Exact dimer ground states of a spin-½ chain with two dimers per cell

Each cell n ∈ ℤ has spins aₙ, bₙ, cₙ and dₙ of length ½ (ħ = 1), in that order. With Tₙ = aₙ + bₙ and Uₙ = cₙ + dₙ,

H = D + λV, D = Σₙ [0.5 Tₙ² + 0.5 Uₙ²], V = Σₙ [cₙ·Tₙ + 2 aₙ₊₁·Uₙ + cₙ₊₁·Uₙ].

Singlets on these dimers have energy 0. Bracket the range −λ₋ ≤ λ ≤ λ₊ in which no state is lower.

Bounds are rounded outwards (lower ones down, upper ones up), but values after ≈ are rounded to the nearest. Percentages come from the printed bounds.

If C is a spin, or a sum of spins, outside a dimer of total spin T, and has length at most ℓ, then −r T²/2 ≤ C·T ≤ ℓ T²/2, with r = 1 for ℓ = ½ and ℓ + 1 otherwise, the triplet being the worst case. H ≥ 0 as long as each dimer's term in D pays for its terms in λV.

For λ > 0, the terms of V, grouped by dimer, obey cₙ·Tₙ ≥ −Tₙ²/2 and (aₙ₊₁ + cₙ₊₁)·Uₙ + aₙ₊₁·Uₙ ≥ −(2 + 1) Uₙ²/2, so λ₊ ≥ 1/3. H is also the sum of the translates of

0.5 T₂² + 0.5 U₁² + λ[c₂·T₂ + 2 a₂·U₁ + c₂·U₁],

which on c₁…c₂ first turns negative at |λ| = 0.5000 for total spin ½ and 1.0604 for 3/2 (and no sooner for any other), so λ₊ ≥ 0.5.

Any state with ⟨λV⟩ < 0 wins once |λ| > ⟨D⟩/|⟨V⟩|. Trial states that gained little or nothing are left out. As a product state that repeats every cell, couple b₁ with c₁ to a singlet, so that ⟨b₁·c₁⟩ = −3/4; likewise d₁ with a₂. Per cell this has ⟨D⟩ = 3/2 and ⟨V⟩ = −9/4, so λ₊ ≤ 2/3. The best state of a finite run, with singlets elsewhere, gives λ₊ ≤ 0.6527 on c₁…d₂ (total spin 1), 0.5967 on c₁…b₃ (1), 0.5765 on c₁…d₃ (1) and 0.5644 on c₁…b₄ (1). Matrix-product states of bond dimension χ give λ₊ ≤ 1.2956/2.3544 ≤ 0.5503 (χ = 4), 1.0958/2.0958 ≤ 0.5229 (χ = 8) and 1.0233/1.9630 ≤ 0.5213 (χ = 16). Sharing each term among its copies in a cluster, equally or optimally, gives these lower bounds on λ₊:

best cluster tried of each length | equal shares | optimized | short of 0.5213 by | time
c₁…c₂ | 0.4999 | 0.5 | 4.1% | 0.02 s
b₁…c₂ | 0.4999 | 0.4999 | 4.1% | 0.02 s
a₁…c₂ | 0.439 | 0.4999 | 4.1% | 0.03 s
c₁…b₃ | 0.468 | 0.5150 | 1.2% | 0.05 s
c₁…c₃ | 0.4999 | 0.5168 | 0.86% | 0.08 s
b₁…c₃ | 0.4999 | 0.5168 | 0.86% | 0.2 s
c₁…a₄ | 0.473 | 0.5168 | 0.86% | 0.6 s
c₁…b₄ | 0.487 | 0.5188 | 0.48% | 3 s

So 0.5188 ≤ λ₊ ≤ 0.5213. The lower bound comes from the row c₁…b₄, and the upper from the state with χ = 16, by separate certificates that are not printed.

For λ < 0, the terms of −V, grouped by dimer, obey −cₙ·Tₙ ≥ −(1/2) Tₙ²/2 and −(aₙ₊₁ + cₙ₊₁)·Uₙ − aₙ₊₁·Uₙ ≥ −(1 + 1/2) Uₙ²/2, so λ₋ ≥ 2/3. H is also the sum of the translates of

0.5 T₂² + 0.5 U₁² + λ[c₂·T₂ + 2 a₂·U₁ + c₂·U₁],

which on c₁…c₂ first turns negative at |λ| = 0.8382 for total spin 3/2 and 1.0000 for 5/2 (and no sooner for any other), so λ₋ ≥ 0.838.

As a product state that repeats every cell, couple d₁ + a₂ (spin 1) with b₂ to total spin ½, pointing up, so that, for example, ⟨d₁·b₂⟩ = −1/2, ⟨dᶻ₁⟩ = 1/3 and ⟨bᶻ₂⟩ = −1/6; point c₁ up. Per cell this has ⟨D⟩ = 7/6 and ⟨V⟩ = 4/3, so λ₋ ≤ 7/8 ≈ 0.8750. Matrix-product states give λ₋ ≤ 1.2290/1.4467 ≤ 0.8496 (χ = 4) and 1.2000/1.4166 ≤ 0.8471 (χ = 8). Clusters give these lower bounds on λ₋:

best cluster tried of each length | equal shares | optimized | short of 0.8471 by | time
c₁…c₂ | 0.8382 | 0.8382 | 1.1% | 0.01 s
b₁…c₂ | 0.8382 | 0.8382 | 1.1% | 0.01 s
a₁…c₂ | 0.7739 | 0.8382 | 1.1% | 0.02 s
c₁…b₃ | 0.715 | 0.8453 | 0.21% | 0.05 s
c₁…c₃ | 0.8382 | 0.8455 | 0.19% | 0.09 s
b₁…c₃ | 0.8382 | 0.8455 | 0.19% | 0.1 s
a₁…c₃ | 0.798 | 0.8455 | 0.19% | 0.6 s
c₁…b₄ | 0.761 | 0.8460 | 0.13% | 2 s

So 0.846 ≤ λ₋ ≤ 0.8471. The lower bound comes from the row c₁…b₄, and the upper from the state with χ = 8, by separate certificates that are not printed.